Temple and Lehmann bounds for a rounded cone in the s wave

In the continuum in three dimensions, H = −∇² + V(r) (ħ = 1, mass ½), with V(r) = 0.2√(1 + r²). Bound the lowest level E with ℓ = 0, using N-term polynomials in r times r e^(−0.5r) or in r² times r e^(−0.09r²) as reduced radial functions. Errors are relative to the kinetic energy.

Bounds are rounded outwards (lower ones down, upper ones up), and Temple's parameter ρ is rounded down. Errors and the gap come from the printed numbers.

Temple's bound, E ≥ ⟨H⟩ − σ²/(ρ − ⟨H⟩) with σ² = ⟨H²⟩ − ⟨H⟩², follows from (H − E)(H − ρ) ≥ 0. It needs a ρ above ⟨H⟩ and no higher than the rest of this sector's spectrum. Interval arithmetic shows V ≥ 2.2688 − 0.00075264/sinh²(0.14r) − 1.98658544 sech²(0.14r). That Pöschl–Teller potential, a constant plus α²s(s − 1)/sinh²(αr) − α²b(b + 1) sech²(αr) with α = 0.14, s = 0.96 and b = 9.58, adds −α²(b − s − 2n)² to that constant for n nodes. It therefore has its second level at 2.2688 − (0.14·6.62)² ≈ 1.4098, so take ρ = 1.4. For reference, node counting gives 0.84265289 < E < 0.84265290, with a kinetic energy near 0.255. The tables give the N-term Ritz upper bound, that state's variance and Temple bound, and Lehmann's lower bound. Brackets give errors from the middle of the node count's interval.

For u = r e^(−0.5r), Hu/u = 1/r − 0.25 + 0.2√(1 + r²). ⟨1/r⟩ = 1/2 = 0.5 and ⟨√(1 + r²)⟩ ≈ 3.21524, so ⟨H⟩ ≈ 0.893048. The square is 1/r² − 0.5/r + 0.1025 + 0.04r² + 0.4√(1 + r²)/r − 0.1√(1 + r²), so ⟨H²⟩ ≈ 0.500000 − 0.250000 + 0.102500 + 0.480000 + 0.464623 − 0.321524 ≈ 0.975599 and σ² ≈ 0.17806. Temple subtracts 0.17806/0.50695 ≈ 0.3512.
With u normalized and ru added, the matrices of 1, H and H² are S ≈ [[1, 3], [3, 12]], H ≈ [[0.893048, 2.74377], [2.74377, 13.2904]] and G ≈ [[0.975599, 2.42514], [2.42514, 16.8877]]. From the unrounded entries, Ritz's equation is λ² − 2.51480λ + 1.44691 ≈ 0. Lehmann's bound, the best Temple bound in the span, is the root below ρ of det(G − ρH − λ(H − ρS)), here λ² − 6.70454λ + 4.49097 ≈ 0.
N | Ritz | its σ² | its Temple bound | Lehmann
1 | 0.8931 (20%) | 0.178 | 0.541 (118%) | 0.541 (118%)
2 | 0.892 (19%) | 0.218 | 0.462 (149%) | 0.754 (35%)
3 | 0.860 (6.8%) | 0.0395 | 0.786 (22%) | 0.8331 (3.7%)
4 | 0.8449 (0.88%) | 0.00947 | 0.827 (6.1%) | 0.8378 (1.9%)
6 | 0.84358 (0.36%) | 0.0102 | 0.825 (6.9%) | 0.8411 (0.61%)
8 | 0.842695 (0.017%) | 0.000195 | 0.84234 (0.12%) | 0.84249 (0.064%)
At N = 8 (0.7 s), the Ritz state's innermost 1% of probability carries 27% of σ², and its outermost 1% carries 57%.

For u = r e^(−0.09r²), Hu/u = 0.54 − 0.0324r² + 0.2√(1 + r²). ⟨r²⟩ = 25/3 ≈ 8.3333333 and ⟨√(1 + r²)⟩ ≈ 2.8743986, so ⟨H⟩ ≈ 0.8448797. The square is 0.3316 + 0.005008r² + 0.00104976r⁴ + 0.216√(1 + r²) − 0.01296r²√(1 + r²), so ⟨H²⟩ ≈ 0.3316000 + 0.0417333 + 0.1215000 + 0.6208701 − 0.3995828 ≈ 0.7161206 and σ² ≈ 0.0022989. Temple subtracts 0.0022989/0.55512 ≈ 0.004141.
Adding r²u gives S ≈ [[1, 8.33333], [8.33333, 115.741]], H ≈ [[0.84488, 6.9164], [6.9164, 124.314]] and G ≈ [[0.716121, 5.70514], [5.70514, 145.246]]. From the unrounded entries, Ritz's equation is λ² − 2.30748λ + 1.23539 ≈ 0. Lehmann's is λ² − 2.58670λ + 1.46805 ≈ 0.
N | Ritz | its σ² | its Temple bound | Lehmann
1 | 0.8449 (0.88%) | 0.00230 | 0.8407 (0.77%) | 0.8407 (0.77%)
2 | 0.8444 (0.69%) | 0.00219 | 0.8404 (0.88%) | 0.8409 (0.69%)
3 | 0.842721 (0.027%) | 0.000194 | 0.84237 (0.11%) | 0.84239 (0.10%)
4 | 0.842703 (0.020%) | 0.000146 | 0.84244 (0.083%) | 0.84245 (0.080%)
6 | 0.8426585 (0.0022%) | 0.0000262 | 0.842611 (0.016%) | 0.842612 (0.016%)
8 | 0.8426541 (0.00047%) | 7.57×10⁻⁶ | 0.842640 (0.0051%) | 0.842640 (0.0051%)
At N = 8 (0.8 s), the Ritz state's innermost 1% of probability carries 22% of σ², and its outermost 1% carries 13%. The node count's ρ = 1.427 would take Lehmann's bound to 0.842641 (0.0047%).

With ρ = 1.4, the tables give at best 0.842640 ≤ E ≤ 0.8426541, a gap of 0.0055%.